Bounds on the magnetization curve of the mixed-spin (1, 3/2) Heisenberg antiferromagnet on the two-sublattice body-centred cubic lattice

Spins 1 (A sites) and 3/2 (B sites) sit on the infinite body-centred cubic lattice. Its 3D cell has two sites (A, B), and B(−1,0,0) is B shifted by (−1,0,0) cells. Each cell's eight bonds are equivalent, with J = 1: A–B, A–B(−1,0,0), A–B(0,−1,0), A–B(0,0,−1), A–B(−1,−1,0), A–B(−1,0,−1), A–B(0,−1,−1), A–B(−1,−1,−1).
H = Σ J Sᵢ·Sⱼ − h Σ Sᶻᵢ counts each bond once, with ħ = 1. Bound the ground-state energy per site e at every h ≥ 0, and the field h* at which all spins become polarized.

Decimal bounds and ranges are rounded outwards (lower ends down, upper ends up). Gaps come from the rounded bounds.

Let c be the mean of ⟨S·S⟩ over the bonds, and m that of ⟨Sᶻ⟩, which by site letter is m = (1/2)m(A) + (1/2)m(B). Then e = 4c − hm. A piece with total spin T has Tᶻ ≤ T, so any rising line under its levels, plotted against T, is an operator inequality in Tᶻ. Averaged over the piece's symmetry copies, it holds for these means in any state. S₁, S₂, … are a piece's spins as listed, and a sum of spins shares its letter with its quantum number.

The bond A–B has levels −5/2, −1, 3/2 at T = 1/2, 3/2, 5/2, so c ≥ max[−5/2, (3/2)m(A) + (3/2)m(B) − 13/4, (5/2)m(A) + (5/2)m(B) − 19/4].
(a) On the eight-arm star {A, B, B(−1,0,0), B(0,−1,0), B(0,0,−1), B(−1,−1,0), B(−1,0,−1), B(0,−1,−1), B(−1,−1,−1)}, K = S₂+…+S₉ and T = S₁+K give S₁·K = (1/2)T(T+1) − (1/2)K(K+1) − 1. Its lowest level for each T is −2, −3, −4, −5, −6, −7, −8, −9, −10, −11, −12, −13, −1, 12 at T = 0, 1, 2, 3, 4, 5, 6, 7, 8, 9, 10, 11, 12, 13, and Tᶻ averages to m(A) + 8m(B). So
  8c ≥ max[−13, 12m(A) + 96m(B) − 145, 13m(A) + 104m(B) − 157].

Minimizing e under these, with c ≤ 3/2, |m(A)| ≤ 1 and |m(B)| ≤ 3/2, gives a broken line:
h | optimal c | optimal m(A), m(B) | e ≥
0 to 12 | −13/8 | −1/3, 17/12 | −13/2 − (13/24)h
12 to 20 | −1 | 1/12, 17/12 | −4 − (3/4)h
above 20 | 3/2 | 1, 3/2 | 6 − (5/4)h
As e is concave in h, and its slope is at least −5/4, only the corners need proof, each by a positive combination of the inequalities:
  h = 0: e = 4c ≥ −13/2
  h = 12: e = 2(2c − 3m(A) − 3m(B)) ≥ −13
  h = 20: e = 2(2c − 5m(A) − 5m(B)) ≥ −19

Trial states give upper bounds. In the cone state the spins have azimuth 0° at A, 180° at B in every cell, and one polar angle θ. So e ≤ −6 sin²θ + 6 cos²θ − (5/4)h cos θ, which is least at cos θ = (5/96)h, up to 1.
State 1 has A down and the rest up: c = −3/2 and m = 1/4, so e ≤ −6 − (1/4)h.
State 2 has all spins up: c = 3/2 and m = 5/4, so e ≤ 6 − (5/4)h.

The pieces are added one at a time below. Gaps are relative to 6.000, the size of the trial energy at h = 0. The last column is what the inequalities allow once e is at most the trial energy, before that is rounded.
h | e ≥ from bonds | with (a) | e ≤ | gap | m over its saturated value
0 | −10.000 | −6.500 | −6.000 (state 1) | 8.3% | ≤ 0.47
5 | −11.250 | −9.209 | −7.250 (state 1) | 33% | 0.12 to 0.63
10 | −12.500 | −11.917 | −9.255 (cone) | 44% | 0.22 to 0.78
15 | −15.250 | −15.250 | −13.324 (cone) | 32% | 0.36 to 0.91

Above h = 20 the lower bound equals the polarized state's energy, so h* ≤ 20. The cone is lower than that state up to h = 96/5. Small tilts εu, with u = 3, −2 on A, B, do better. As Σ(uᵢ − uⱼ)² is 200, they change a cell's energy by ε²/2 times hΣSᵢuᵢ² − ΣJSᵢSⱼ(uᵢ − uⱼ)² = 15h − 300, which is negative for h < 20. So h* = 20 exactly.